A wire network of eight cells at flux 1/3 per square

· · · 1 ·
2 · · 3 4
5 6 7 8 ·

Equal digits mark the unit squares of one cell, and thin wires follow the cells' outlines. With f = 1/3 flux quanta per square, bound the lowest eigenvalue λ of (−i d/ds − a)², where a is the vector potential along a wire and junctions are Kirchhoff. In a superconductor, λ sets the Little–Parks shift of Tc.

Bounds are rounded outwards (lower ones down, upper ones up). Percentages come from the printed bounds.

From the picture's lower left corner, the junctions are at A(3, 2), B(4, 2), C(0, 1), D(1, 1), E(2, 1), F(3, 1), G(4, 1), H(1, 0), I(2, 0), J(3, 0). A ring of length P whose flux is δ from an integer costs at least (2πδ/P)². Share out each wire's kinetic energy among rings:

cells enclosed | wires | P | flux | level | share | share×level ≥
1 | AB AB′ | 4 | 1/3 | π²/36 | 1/2 | 0.137
2 | CD CD′ | 4 | 1/3 | π²/36 | 1/2 | 0.137
3 | AB AF BG FG | 4 | 1/3 | π²/36 | 1/2 | 0.137
4 | BG BG′ | 4 | 1/3 | π²/36 | 1/2 | 0.137
5 | CD CH DH | 4 | 1/3 | π²/36 | 1/2 | 0.137
6 | DE DH EI HI | 4 | 1/3 | π²/36 | 1/2 | 0.137
7 | EF EI FJ IJ | 4 | 1/3 | π²/36 | 1/2 | 0.137
8 | FG FJ GJ | 4 | 1/3 | π²/36 | 1/2 | 0.137
1, 2, 3, 4, 5, 6, 7, 8 | AB′ AF BG′ CD′ CH DE EF GJ HI IJ | 18 | 8/3 | π²/729 | 1/2 | 0.006

No wire's shares may exceed 1 in all, and each wire collects share×level from every ring through it. The phase θ is for later.

wire | cells beside it | ℓ | θ = 2πf∫x dy | share used | cost per probability
AB | 1, 3 | 1 | 0 | 1 | 0.137 + 0.137 = 0.274
AB′ | 1 | 3 | −2π/3 | 1 | 0.137 + 0.006 = 0.143
AF | 3 | 1 | −2π | 1 | 0.137 + 0.006 = 0.143
BG | 3, 4 | 1 | −8π/3 | 1 | 0.137 + 0.137 = 0.274
BG′ | 4 | 3 | −10π/3 | 1 | 0.137 + 0.006 = 0.143
CD | 2, 5 | 1 | 0 | 1 | 0.137 + 0.137 = 0.274
CD′ | 2 | 3 | −2π/3 | 1 | 0.137 + 0.006 = 0.143
CH | 5 | 2 | 0 | 1 | 0.137 + 0.006 = 0.143
DE | 6 | 1 | 0 | 1 | 0.137 + 0.006 = 0.143
DH | 5, 6 | 1 | −2π/3 | 1 | 0.137 + 0.137 = 0.274
EF | 7 | 1 | 0 | 1 | 0.137 + 0.006 = 0.143
EI | 6, 7 | 1 | −4π/3 | 1 | 0.137 + 0.137 = 0.274
FG | 3, 8 | 1 | 0 | 1 | 0.137 + 0.137 = 0.274
FJ | 7, 8 | 1 | −2π | 1 | 0.137 + 0.137 = 0.274
GJ | 8 | 2 | −8π/3 | 1 | 0.137 + 0.006 = 0.143
HI | 6 | 1 | 0 | 1 | 0.137 + 0.006 = 0.143
IJ | 7 | 1 | 0 | 1 | 0.137 + 0.006 = 0.143

The cheapest wire bounds the whole, so λ ≥ 0.143, set by AB′, AF, BG′, CD′, CH, DE, EF, GJ, HI and IJ. From above, London's trial state has constant modulus. If its phase winds (0, 0, 1, 0, 0, 1, 0, 0) times around the cells, its loop currents 2πj obey Kirchhoff's equations, with lengths as resistances and winding − flux as the source:

4j₁ − j₃ = −1/3
4j₂ − j₅ = −1/3
−j₁ + 4j₃ − j₄ − j₈ = 1 − 1/3
−j₃ + 4j₄ = −1/3
−j₂ + 4j₅ − j₆ = −1/3
−j₅ + 4j₆ − j₇ = 1 − 1/3
−j₆ + 4j₇ − j₈ = −1/3
−j₃ − j₇ + 4j₈ = −1/3

Thus j ≈ (−0.05259, −0.10241, 0.12297, −0.05259, −0.07629, 0.13057, −0.06809, −0.06962), and Σj×(right side) ≈ 0.30956. Times 4π², over the total length 25, this gives λ ≤ 0.4889. The windings (0, 0, 1, 0, 1, 0, 0, 0) give the next-lowest value, 0.5017.

Solving on each wire gives an exact count. The levels below k² number Σ⌊kℓ/π⌋ plus the negative pivots of the Hermitian matrix with diagonal Σ cot kℓ and off-diagonals −Σexp(iθ)/sin kℓ.

Here every kℓ is below π, so only the pivots count.

k | pivots, A to J | count
0.6182 | 2.52, 1.33, 1.46, 2.38, 2.97, 2.64, 1.00, 1.91, 1.88, 0.0048 | 0
0.6183 | 2.52, 1.33, 1.46, 2.38, 2.96, 2.64, 1.00, 1.91, 1.88, −9.6×10⁻⁵ | 1

The count gives 0.38217 ≤ λ ≤ 0.38230. The rings reach 37% of that upper bound, and London's exceeds it by 28%.

The three methods at this and other fields:

flux f | rings' bound, best shares | λ | London's bound | windings
1/20 | 0.00926 | 0.0146 to 0.0147 | 0.0147 | (0, 0, 0, 0, 0, 0, 0, 0)
1/10 | 0.0367 | 0.0582 to 0.0583 | 0.0587 | (0, 0, 0, 0, 0, 0, 0, 0)
1/5 | 0.120 | 0.224 to 0.225 | 0.235 | (0, 0, 0, 0, 0, 0, 0, 0)
3/10 | 0.156 | 0.356 to 0.357 | 0.470 | (0, 0, 1, 0, 0, 0, 0, 0)
1/3 | 0.143 | 0.38217 to 0.38230 | 0.489 | (0, 0, 1, 0, 0, 1, 0, 0)
2/5 | 0.199 | 0.445 to 0.446 | 0.525 | (0, 0, 1, 0, 1, 0, 1, 0)
1/2 | 0.308 | 0.468 to 0.469 | 0.565 | (0, 0, 1, 0, 1, 0, 1, 0)